Flux 0 or π in the Hubbard model on a chain with triangles, pentagons and four sites per cell

Spin-½ electrons move on an infinite one-dimensional lattice with sites A, B, C and D in each cell. Each cell's bonds, with the far end's cell offset in brackets, are of four types:
  α: A–B, B–C
  β: A–C
  γ: B–D, B–D(1)
  δ: A–C(1)
Coordination numbers are 3 for A and C, 4 for B, and 2 for D.

  H = −Σ_bonds t T_ij + Σ_sites U d_i,

with T_ij = Σ_σ (c†_iσ c_jσ + h.c.), n_i = n_i↑ + n_i↓ and d_i = n_i↑ n_i↓. Here t = 1 and U = 12. In a second model t has the opposite sign on B–C and B–D(1), in every cell. Which has the lower ground-state energy per site e, at n = 1/4, 1/2, 1, 5/4 and 3/2 electrons per site?

Bounds are rounded outwards (lower ones down, upper ones up). Gaps come from the printed numbers.

Only the product of signs around a ring matters. The mean diagonal element of the k-th power of the matrix −t_ij sums closed walks of k steps. For k = 2 to 5 it is 3, −1.5, 16 and −20 in the first model, and 3, 1.5, 16 and 15 in the second, so rings of three sites tell them apart.

Lower bounds come from Anderson's argument. In a symmetry-averaged state equivalent terms have equal means, so one cell of H − μ Σ n_i has the same mean as any cluster operator h with the same total coefficient for each type of term. That mean is at least the lowest level of h over all particle numbers, or the sum of these if several clusters share h. The equivalent sites are A ~ C. In the second model the symmetries may change signs of c, so within a type a hopping on a reversed bond counts with a minus sign. The coefficients are optimized on the sites A0 B0 C0 C1 (I) and B0 D0 B1 D1 (II), and then on A0 B0 C0 A1 B1 C1 D1, there with T_ij and S_i·S_j allowed on further pairs (S_i the spin at i), in 2 s a point. Sites are named by position, so B1 is site B of cell 1. Upper bounds are from matrix-product states of bond dimension up to 56. The gap between the two is given relative to the energy that the upper bound gains over uncorrelated sites, filled at random so as to minimize just the on-site terms.

For the first model at n = 1, with sites numbered from 1 as listed, the coefficients on four sites, at μ = 5.75, round to
  h on I = −1.47 T_12 − 0.53 T_23 − T_13 − T_14 + 21.44 d_1 + 1.88 d_3 + 0.68 d_4 + 5.99 d_2 − 10.62 n_1 − 0.96 n_3 + 0.08 n_4 − 3.31 n_2.
  h on II = −0.34 T_12 − T_14 − 0.66 T_34 + 5.7 d_1 + 0.31 d_3 + 0.37 d_2 + 11.63 d_4 − 2.5 n_1 + 0.06 n_3 + 0.02 n_2 − 5.77 n_4.
With 0, 1, 2, … electrons the lowest levels are about 0.00, −11.11, −15.02, −15.778, −15.781, −15.10, −13.96, −10.88, 0.37 on I; 0.00, −6.12, −8.839, −8.869, −8.866, −8.45, −8.00, −4.63, 1.63 on II. The proved minima give e ≥ [−15.7807 − 8.8695 + 5.75 × 4]/4 ≥ −0.413. A separate certificate, not shown, has less rounded coefficients, and its own minima over all particle numbers give −0.411.

For the second, the coefficients on four sites, at μ = 6.25, round to
  h on I = −1.47 T_12 + 0.53 T_23 − T_13 − T_14 + 21.44 d_1 + 1.88 d_3 + 0.68 d_4 + 5.99 d_2 − 10.82 n_1 − 0.91 n_3 − 0.77 n_4 − 2.68 n_2.
  h on II = −0.34 T_12 + T_14 − 0.66 T_34 + 5.7 d_1 + 0.31 d_3 + 0.37 d_2 + 11.63 d_4 − 3.2 n_1 − 0.37 n_3 − 0.39 n_2 − 5.86 n_4.
The levels are about 0.00, −11.25, −14.33, −15.47, −16.151, −16.158, −15.39, −11.48, −0.37 on I; 0.00, −6.26, −9.63, −10.08, −10.496, −10.499, −10.469, −7.75, −1.63 on II. The proved minima give e ≥ [−16.1584 − 10.4995 + 6.25 × 4]/4 ≥ −0.415. A separate certificate with less rounded coefficients gives −0.412.

The table's other lower bounds, including all those on 7 sites, come from separate certificates that are not shown. Unless stated otherwise, what follows uses the better lower bound in each row.
n | model | lower bound, 4 sites | lower bound, 7 sites | upper bound | uncorrelated sites | gap
1/4 | first | −0.761 | −0.710 | −0.657 | 0 | 8.1%
1/4 | second | −0.571 | −0.569 | −0.528 | 0 | 7.8%
1/2 | first | −1.194 | −0.958 | −0.886 | 0 | 8.1%
1/2 | second | −0.958 | −0.900 | −0.812 | 0 | 11%
1 | first | −0.411 | −0.335 | −0.272 | 0 | 23%
1 | second | −0.412 | −0.333 | −0.272 | 0 | 22%
5/4 | first | 2.038 | 2.162 | 2.255 | 3.000 | 12%
5/4 | second | 1.928 | 2.098 | 2.192 | 3.000 | 12%
3/2 | first | 5.042 | 5.118 | 5.213 | 6.000 | 12%
3/2 | second | 4.806 | 4.999 | 5.048 | 6.000 | 5.1%

The second energy minus the first lies, at
  n = 1/4: between −0.569 + 0.657 = 0.088 and −0.528 + 0.710 = 0.182, so the first model is lower.
  n = 1/2: between −0.900 + 0.886 = −0.014 and −0.812 + 0.958 = 0.146, so these bounds do not decide. The trial energies differ by 0.074.
  n = 1: between −0.333 + 0.272 = −0.061 and −0.272 + 0.335 = 0.063, so these bounds do not decide. The trial energies agree as printed.
  n = 5/4: between 2.098 − 2.255 = −0.157 and 2.192 − 2.162 = 0.03, so these bounds do not decide. The trial energies differ by −0.063.
  n = 3/2: between 4.999 − 5.213 = −0.214 and 5.048 − 5.118 = −0.07, so the second model is lower.
The 4-site bounds already decide n = 1/4. By continuity the two energies cross between n = 1/4 and 3/2.